Two electrons in an elliptic quantum dot in a magnetic field

Two electrons in a trap with frequencies 1 and 1.8, and a magnetic field of cyclotron frequency 0.5, have the relative Hamiltonian H = p² + ¼[1.0625x² + 3.3025y²] − 0.25L + λ/r on ℝ², in oscillator units, with λ = 9 and L the angular momentum. E₁ ≤ E₂ ≤ … are its triplet levels that are odd under inversion.

Bounds, including ρ, are rounded outwards (lower ones down, upper ones up), and the starting bound on E₁₁ is lowered by a further 0.001. Gaps come from the printed numbers.

At λ = 0 the modes have frequencies ½[√(2.8² + 0.5²) ∓ √(0.8² + 0.5²)], so the levels 0.95045(i + ½) + 1.89385(j + ½), with i + j odd, begin with 2.3726 at (1, 0), 3.3160 at (0, 1), 4.2735 at (3, 0), 5.2169 at (2, 1), 6.1603 at (1, 2), 6.1744 at (5, 0), 7.1037 at (0, 3), 7.1178 at (4, 1), 8.0612 at (3, 2), 8.0753 at (7, 0) and 9.0046 at (2, 3). The tangent 9/r ≥ 13.5/2.78 − 4.5r²/2.78³ takes 0.8378 off each squared trap frequency, leaving modes 0.3821 and 1.6335. So E₁ ≥ 6.246 from 4.8561 + 1.5 × 0.3821 + 0.5 × 1.6335 and E₂ ≥ 7.010 from 4.8561 + 3.5 × 0.3821 + 0.5 × 1.6335.

Trial functions are rᵏ exp(ilθ) exp(−0.35r²), with θ the angle from the x axis and |l| ≤ k ≤ D. H sends rᵏ to (l² − k²)rᵏ⁻² + λrᵏ⁻¹ + (1.4k + 1.4 − 0.25l)rᵏ + (0.335625 − 0.56 cos²θ)rᵏ⁺², and between l = −1, 1 and 3, cos²θ has diagonal 1/2, 1/2, 1/2 and couplings 1/4 and 1/4.

Levels rise with λ, and if Eₙ₊₁ ≥ ρ, a state with mean η < ρ and variance σ² proves Eₙ ≥ η − σ²/(ρ − η). So start from E₁₁ ≥ 9.003, and raise λ while the Ritz value of E₁₀ (D = 28) stays under that.
λ | Ritz values just below η | η − σ²/(ρ − η) | from here on
2 | 7.21, 7.98, 8.25, 8.81 | 8.9425 − (1.7×10⁻¹⁰)/(9.003 − 8.9425) | E₁₀ ≥ 8.942
2.25 | 7.10, 7.33, 8.08, 8.38 | 8.8984 − (1.0×10⁻⁹)/(8.942 − 8.8984) | E₉ ≥ 8.898
3 | 6.69, 7.40, 7.69, 8.40 | 8.7698 − (1.2×10⁻¹²)/(8.898 − 8.7698) | E₈ ≥ 8.769
3.75 | 6.12, 7.04, 7.70, 8.03 | 8.7044 − (1.3×10⁻¹²)/(8.769 − 8.7044) | E₇ ≥ 8.704
5 | 6.43, 6.71, 7.61, 8.18 | 8.5822 − (1.1×10⁻¹¹)/(8.704 − 8.5822) | E₆ ≥ 8.582
5.75 | 5.46, 6.78, 7.06, 7.94 | 8.4686 − (5.1×10⁻¹¹)/(8.582 − 8.4686) | E₅ ≥ 8.468
6.75 | 5.89, 7.21, 7.52 | 8.3731 − (4.7×10⁻¹⁴)/(8.468 − 8.3731) | E₄ ≥ 8.373
8.5 | 6.59, 7.92 | 8.2886 − (2.2×10⁻¹²)/(8.373 − 8.2886) | E₃ ≥ 8.288

At λ = 9, take ρ = 8.288. On the lowest two Ritz vectors, each negative eigenvalue μ of H − ρ against (H − ρ)² gives one of Lehmann's lower bounds ρ + 1/μ, from E₂ down. E₁'s gap is relative to its Coulomb shift 4.41.
D | functions | E₂ | E₁ | σ² for E₁ | gap | time
4 | 12 | [6.54, 8.46] | ≤ 6.921 | 0.55 | – | 10 ms
6 | 24 | [6.80, 8.23] | [3.50, 6.81] | 0.10 | 75% | 10 ms
8 | 40 | [7.40, 8.14] | [6.766, 6.787] | 0.014 | 0.48% | 20 ms
12 | 84 | [8.091, 8.109] | [6.784701, 6.784793] | 0.00014 | 0.0021% | 40 ms
16 | 144 | [8.10821, 8.10837] | [6.78477954, 6.78478003] | 7.1×10⁻⁷ | 1.1×10⁻⁵% | 70 ms
24 | 312 | [8.108364664, 8.108364668] | [6.784779974, 6.784779975] | 7.4×10⁻¹² | 2.3×10⁻⁸% | 0.20 s
For E₁ alone, ρ = 7.010 would have served too. E₁'s trial state has weights 0.0015, 0.0255, 0.2362, 0.5155, 0.1884, 0.0296, 0.0030, 0.0002 in l = −5, −3, −1, 1, 3, 5, 7, 9, and under 0.0001 in each other l.